Ground-state bootstrap of a triangle of quartic oscillators

On the whole of ℝ³, with ħ = 1, H = ½(p_x² + p_y² + p_z²) + V and
  V = 0.5(x² + y² + z²) + 0.5(x⁴ + y⁴ + z⁴) + [(x² − z²)² + (y² − z²)²] + (x² − y²)².
Bound the ground energy E₀ on both sides.

Bounds, including derived ones, are rounded outwards (lower ones down, upper ones up). Widths and growth factors come from the printed numbers, and keep two significant digits.

Expanded, V = 2.5x⁴ − 2x²y² − 2x²z² + 2.5y⁴ − 2y²z² + 2.5z⁴ + 0.5x² + 0.5y² + 0.5z². The ground state is invariant under z → −z, y → −y, x → −x, (y, z) → (z, y) and (x, y) → (y, x). The partial derivatives of V are
  V_x = 10x³ − 4xy² − 4xz² + x
  V_y = −4x²y + 10y³ − 4yz² + y
  V_z = −4x²z − 4y²z + 10z³ + z
Stationarity, ⟨[H, O]⟩ = 0, gives
  O = xp_x: ⟨p_x²⟩ = 10⟨x⁴⟩ − 4⟨x²y²⟩ − 4⟨x²z²⟩ + ⟨x²⟩
So E₀ = ⟨ε⟩, with ε = 7.5x⁴ − 6x²y² − 6x²z² + 7.5y⁴ − 6y²z² + 7.5z⁴ + x² + y² + z².

Every state has ⟨O†O⟩ ≥ 0, and the ground state also has ⟨O†[H, O]⟩ ≥ 0, as O cannot lower its energy. For O = ∂_x + W, with a polynomial W, these are ⟨P⟩ ≥ 0 and ⟨N⟩ ≥ 0, where
  P = xV_x + W² − W_x, N = ½V_xx − 2WV_x + 0.5|∇W|², and likewise in the other variables.

From below:
  O = ∂_x + 1.3x: P₁ = 10x⁴ − 4x²y² − 4x²z² + 2.69x² − 1.3
  O = ∂_y + 1.3y: P₂ = −4x²y² + 10y⁴ − 4y²z² + 2.69y² − 1.3
  O = ∂_z + 1.3z: P₃ = −4x²z² − 4y²z² + 10z⁴ + 2.69z² − 1.3
  ε − 0.5P₁ − 0.5P₂ − 0.5P₃ = 2.5x⁴ − 2x²y² − 2x²z² + 2.5y⁴ − 2y²z² + 2.5z⁴ − 0.345x² − 0.345y² − 0.345z² + 1.95
This equals 1.73 + vᵀGv, where the positive pivots of G's Gaussian elimination show that it is a sum of squares:
  v = (z², y², x², 1), G = [2.5, −1, −1, −0.1725; −1, 2.5, −1, −0.1725; −1, −1, 2.5, −0.1725; −0.1725, −0.1725, −0.1725, 0.22], pivots ≈ 2.5, 2.1, 1.2, 0.041
Hence E₀ ≥ 1.73.

From above:
  O = ∂_x + 4.4x: N₄ = −88x⁴ + 35.2x²y² + 35.2x²z² + 6.2x² − 2y² − 2z² + 10.18
  O = ∂_y + 4.4y: N₅ = 35.2x²y² − 88y⁴ + 35.2y²z² − 2x² + 6.2y² − 2z² + 10.18
  O = ∂_z + 4.4z: N₆ = 35.2x²z² + 35.2y²z² − 88z⁴ − 2x² − 2y² + 6.2z² + 10.18
  −ε − 0.13N₄ − 0.13N₅ − 0.13N₆ = 3.94x⁴ − 3.152x²y² − 3.152x²z² + 3.94y⁴ − 3.152y²z² + 3.94z⁴ − 1.286x² − 1.286y² − 1.286z² − 3.9702
This equals −5.6 + vᵀGv:
  v = (z², y², x², 1), G = [3.94, −1.576, −1.576, −0.643; −1.576, 3.94, −1.576, −0.643; −1.576, −1.576, 3.94, −0.643; −0.643, −0.643, −0.643, 1.6298], pivots ≈ 3.9, 3.3, 1.8, 0.056
Hence E₀ ≤ 5.6.

Give weight 1 to x, y and z and weight 2 to each momentum. Both conditions, for all O up to a total weight, and stationarity, for products of two such O, form a semidefinite program in the moments. Its least and greatest ⟨H⟩ bound E₀, and its duals are checked exactly. The width between the bounds is relative to the zero-point energy, E₀ − min V ≈ 2.75.

constraints | free moments | lower | upper | width | seconds
⟨V⟩ with position moments only | 3 | 0 | none | — | 0.02
weight 2, without ⟨O†[H, O]⟩ ≥ 0 | 3 | 1.77 | none | — | 0.04
weight 2 (13 operators) | 3 | 1.77 | 5.55 | 1.4 | 0.06
weight 3 (32 operators) | 7 | 2.740 | 2.90 | 0.058 | 0.2
weight 4 (71 operators) | 13 | 2.75339 | 2.7573 | 0.0014 | 0.3
weight 5 (140 operators) | 22 | 2.7536315 | 2.753658 | 9.6×10⁻⁶ | 0.8
weight 6 (259 operators) | 36 | 2.75363467 | 2.75363483 | 5.8×10⁻⁸ | 2

Trial states give E₀ ≤ 2.7626 (Hartree product) and E₀ ≤ 2.75363472 (24 oscillator states a variable). The bootstrap's upper bound passes the first at weight 4.

With constraints left out at weight 4, each bound's distance from the opposite end of the best interval, [2.75363467, 2.75363472], grows by the factor in brackets:

restriction | lower | upper
momenta appear in no product | 2.727 (×110) | 5.55 (×760)
no product of two momenta | 2.7526 (×4.2) | 2.7588 (×1.4)
no O above weight 2 mixes three variables | 2.75337 (×1.1) | 2.7580 (×1.2)
⟨O†O⟩ only without momenta | 1.92 (×3400) | 3.12 (×100)
⟨O†[H, O]⟩ ≥ 0 only to weight 3, stationarity kept | 2.740 (×56) | 2.90 (×40)

The same constraints bound other means. The further columns are uncertified.

mean of | certified at weight 4 | a loose optimum at weight 2, without ⟨O†[H, O]⟩ ≥ 0 | Hartree product state
x² | [0.2241, 0.2256] | 0.3774 | 0.22
x²y² | [0.05341, 0.05428] | 0.14 | 0.050
x⁴ | [0.13529, 0.13581] | 0.1425 | 0.13
p_x² | [1.1485, 1.1506] | 0.66 | 1.15

The loose optimum has ⟨x⁴⟩/⟨x²⟩² = 1.00, as if |x| took a single value, while the true ratio is in [2.658, 2.705]. The covariance of x² and y² is in [0.0025, 0.0041], so they are correlated. The harmonic approximation min V + ½Σω, with min V ≈ 0 and ω ≈ 1, 1, 1, gives 1.5, which is provably too low.